Lower bounds from smaller clusters, for t t K⁻ μ⁻

Four point charges move in continuous three-dimensional space, with H = Σ pᵢ²/2mᵢ + Σᵢ<ⱼ qᵢqⱼ/rᵢⱼ and ħ = 1. Particles 1 to 4 are t, t, K⁻, μ⁻, with charges +1, +1, −1, −1 and masses 26.58, 26.58, 4.672, 1 in muon masses, so that energies are in muonic hartree. Only Coulomb forces act, and nothing decays. E is the bottom of the spectrum, at zero total momentum, with identical particles symmetric in space. Labels such as 13 name groups of particles. Bound E by splitting H.

Bounds are rounded outwards (lower ones down, upper ones up). Gaps, and percentages of them, come from the printed numbers.

If H is split into pieces, E is at least the sum of their ground energies. An attraction −g/r with kinetic energy νk²/2, where the momentum k is conjugate to the separation, has the ground energy −g²/(2ν). An isolated pair has ν = 1/mᵢ + 1/mⱼ:
attracting pairs | g | ν | energy alone
13, 23 | 1 | 1/26.58 + 1/4.672 | −1.987
14, 24 | 1 | 1/26.58 + 1 | −0.4819

Drop the repulsions (12, 34) and divide each particle's kinetic energy equally among its attractions. Rounded down, the pairs get ν₁₃ = ν₂₃ = 0.1258; ν₁₄ = ν₂₄ = 0.5188, so E ≥ −½[2 × 1/0.1258 + 2 × 1/0.5188] ≥ −9.8767. Better, particle 1 gives all to 13; 2 gives all to 23; 3 gives 0.5 to 13 and 0.5 to 23; 4 gives 0.5 to 14 and 0.5 to 24. Then ν₁₃ = ν₂₃ = 0.1446; ν₁₄ = ν₂₄ = 0.5, and E ≥ −½[2 × 1/0.1446 + 2 × 1/0.5] ≥ −8.9157.

At zero total momentum p₁ can be eliminated, and any combination Σcₙpₙ with cⱼ − cᵢ = 1 (and c₁ = 0) is conjugate to the separation of i and j. A semidefinite program picks
k₁₃ = 0.435p₂ + p₃ + 0.262p₄, ν₁₃ = 0.1901
k₁₄ = 0.054p₂ + 0.033p₃ + p₄, ν₁₄ = 0.537
k₂₃ = −0.435p₂ + 0.565p₃ − 0.174p₄, ν₂₃ = 0.1901
k₂₄ = −0.054p₂ − 0.022p₃ + 0.946p₄, ν₂₄ = 0.537
To three decimals, Σνk² is 0.075p₂² + 0.252p₃² + 1.036p₄² + 0.075p₂·p₃ + 0.075p₂·p₄ + 0.075p₃·p₄, and twice the kinetic energy is 0.075p₂² + 0.252p₃² + 1.038p₄² + 0.075p₂·p₃ + 0.075p₂·p₄ + 0.075p₃·p₄. Unrounded, the latter minus the former is positive semidefinite. So E ≥ −½[2 × 1/0.1901 + 2 × 1/0.537] ≥ −7.1226.

A triple can also keep part of a repulsion. Each takes a positive part of the kinetic form, which fixes its three ν (rounded here, with their shares of the isolated values; the rest of each is spent in triples that lack that pair). Its energy is at least inf (hφ)/φ for its Hamiltonian h and any φ > 0 (Barta). Here log φ is a polynomial of 255 terms in compactified distances, and Bernstein expansions verify the infimum. With optimized shares:
134 (and likewise 234): potential −0.25/r₁₃ − 0.69/r₁₄ + 0.5/r₃₄, with ν₁₃ = 0.05926 (24%), ν₁₄ = 0.39876 (38%), ν₃₄ = 0.27032 (22%). Its pair 14 alone would have −0.5970, and the triple is above −0.60358.
123: potential −0.75/r₁₃ − 0.75/r₂₃ + 0.89/r₁₂, with ν₁₃ = 0.1868 (74%), ν₂₃ = 0.1868 (74%), ν₁₂ = 0.0079 (10%). Its pair 13 alone would have −1.506, and the triple is above −1.51713.
124: potential −0.31/r₁₄ − 0.31/r₂₄ + 0.11/r₁₂, with ν₁₄ = 0.3684 (36%), ν₂₄ = 0.3684 (36%), ν₁₂ < 0.0001. Its pair 14 alone would have −0.1304, and the triple is above −0.29022.
So E ≥ −2 × 0.60358 − 1.51713 − 0.29022 ≥ −3.0146.

Alternatively, keep all six forces. At each distance R of its nuclei, a hydrogen molecule's electrons lie above the clamped curve W(R), which includes 1/R and is bounded below separately. Let −ε(s) be the resulting lower bound on the nuclear motion sk²/2 + W, so that ε(0) = 1.1746. Let 3 and 4 play the molecule's electrons, with an inverse mass of at least a = 0.214, and keep only the relative motion of 1 and 2, whose inverse masses, rounded down, add up to ν = 0.07524. Scaling gives s = ν/a ≥ 0.35, and E ≥ −ε/a = −1.0352/0.214 ≥ −4.8374. Better, give a share θ of the whole potential to this molecule, with a = 0.214, and the rest to a second, of opposite charges, in which 1 and 2 play the electrons, with inverse mass b = 0.03334. What is left lets the nuclei vibrate with s = (0.07524 − 2b)/a ≥ 0.04 and (1.214 − 2a)/b ≥ 23. So E ≥ −1.1181θ²/a − 1.0118(1 − θ)²/b, whose maximum, near θ = 0.853, is at least −4.4574. The value ε = 1.0118 isn't set by the well, but is all that is proved about W beyond R = 170.

From above, 200 correlated Gaussians give E ≤ −2.6507, in ball arithmetic. Relative to that energy:
pieces | E ≥ | gap | seconds
pairs, equal shares | −9.8767 | 273% | –
pairs, tuned shares | −8.9157 | 236% | –
pairs, mixed momenta | −7.1226 | 169% | 0.04
triples | −3.0146 | 14% | 90
one hydrogen molecule | −4.8374 | 82% | –
two hydrogen molecules | −4.4574 | 68% | –
Thus −3.0146 ≤ E ≤ −2.6507, from the row for triples. Triples close 92% of the gap that pairs leave.

The rest is uncertified. The triples' own trial energies add up to −2.9829, so up to about 8.7% of their gap comes from bounding them, and the rest from the splitting. With the repulsions dropped, the best triples would give about −6.84. In the Gaussian state the repulsion is 1.52 (12) and 0.824 (34), or 52% of the pairs' gap of 4.4719. Each triple's mean in that state exceeds its bound. The last column is the loss, relative to |E|, of the best splitting without that triple and its copies.
triple | mean | excess, over all copies | loss without it
134 (×2) | −0.48207 | 0.24302 | 29%
123 | −1.46717 | 0.04996 | 89%
124 | −0.21947 | 0.07075 | 4.6%

The relaxations' optimal ⟨1/r⟩, beside the Gaussian state's:
pairs | coupling | pairs' optimum | triples' optimum | Gaussians
12 | +1 | dropped | 1.0 | 1.52
13, 23 | −1 | 5.26 | 2.6 | 2.91
14, 24 | −1 | 1.86 | 1.1 | 0.914
34 | +1 | dropped | 0.42 | 0.824